Laser alignment of 1,3-dithietane at 50 GW/cm²

Treat 1,3-dithietane (SMILES C1SCS1) as a rigid rotor with polarizabilities 10.56, 9.65 and 7.63 Å³ along its principal axes of inertia a, b and c (B3LYP/def2-SVPD), in a linearly polarized, nonresonant laser. With no angular momentum about the polarization, a state is a function of the polarization's direction n = (x, y, z) in that frame. In GHz, with L = −i n×∇ on the unit sphere, rounded rotational constants, a coupling of 0.3163 per Å³·GW/cm² and an isotropic shift dropped,

H = 9.27 L_x² + 4.13 L_y² + 2.97 L_z² − 46.3x² − 31.9y².

Ignoring nuclear spin, bound the ground level E, the distance δ to the lowest level that is odd under n → −n, and the alignment ⟨x²⟩. All claims are about this model, not about experiment.

Bounds, including derived ones, are rounded outwards (lower ones down, upper ones up). Percentages come from the printed numbers.

Write X = x², Y = y² and Z = z², so that X + Y + Z = 1. Since ‖(iL_x − w·yz)ψ‖² ≥ 0, L_x² ≥ w(Z − Y) − w²YZ for any real w, and cyclically for the other axes. The choices w = (−0.8, 2.54, −1.74) give

9.27 L_x² ≥ −7.416(Z − Y) − 5.9328YZ,
4.13 L_y² ≥ 10.4902(X − Z) − 26.645108ZX,
2.97 L_z² ≥ −5.1678(Y − X) − 8.991972XY,

so H ≥ U ≈ −30.642X − 29.652Y − 17.906Z − 5.933YZ − 26.645ZX − 8.992XY. A quadratic on a triangle is lowest at a corner, or at a stationary point of an edge or of the inside. The corners give −30.642, −29.652 and −17.906, and the stationary points −32.457 at (0.739, 0, 0.261), −32.422 at (0.555, 0.445, 0) and −32.479 at (0.662, 0.174, 0.164). Hence E ≥ −32.48, where the potential alone gives −46.3.

The table shows what each square is worth, with the other w's optimized again. If the w's add to zero, U is the local energy of the exponential of a quadratic form, as in Barta's method. Slack is the distance to the best upper bound below, −30.7892627, relative to the zero-point energy 15.5.

choice | bound | slack
all three free | −32.48 | 11%
sum zero: (−0.8, 2.54, −1.74) | −32.48 | 11%
without 9.27 L_x² | −33.82 | 20%
without 4.13 L_y² | −37.61 | 44%
without 2.97 L_z² | −34.98 | 27%

Here the third free parameter gains almost nothing over Barta's form.

From above, |x|² has ⟨x²⟩ = 5/7 and energy 7.1·4/3 − 46.3·5/7 − 31.9/7, so E ≤ −28.16, too high by 17% of the zero-point energy. To converge, keep the spherical harmonics of one parity up to degree J (Ritz's upper bound), and among the rest replace the potential by −46.3. That lowers H and leaves only degree J + 2 coupled, while higher degrees lie above 2.97(J + 4)(J + 5) − 46.3.

J (even, odd) | E | odd level | δ | time
0, 1 | [−35.3, −26.0] | [−29.9, −27.0] | [−4, 9] | 10 ms
2, 3 | [−30.85, −30.61] | [−28.850, −28.817] | [1.76, 2.04] | 10 ms
4, 5 | [−30.7895, −30.7881] | [−28.84453, −28.84441] | [1.9435, 1.9451] | 20 ms
6, 7 | [−30.7892653, −30.7892627] | [−28.84451263, −28.84451249] | [1.94475, 1.94476] | 20 ms

This passes the three squares at J = 2. Without the laser δ would be 7.1, so it is now 0.27 of that. E is concave in the coefficient 46.3 of −x², with slope −⟨x²⟩. It is at least −30.4968 at 45.8 and −31.0839 at 46.8, and at most −30.7892 midway. So (−30.4968 + 30.7892)/0.5 ≤ ⟨x²⟩ ≤ (−30.7892 + 31.0839)/0.5, and the a axis of 1,3-dithietane has 0.5848 ≤ ⟨x²⟩ ≤ 0.5894. The last Ritz state has means (0.587, 0.238, 0.175) for (X, Y, Z), uncertified.

Gaps and ratios use the printed bounds unless stated. Intermediate decimals and uncertified values are each rounded from full precision.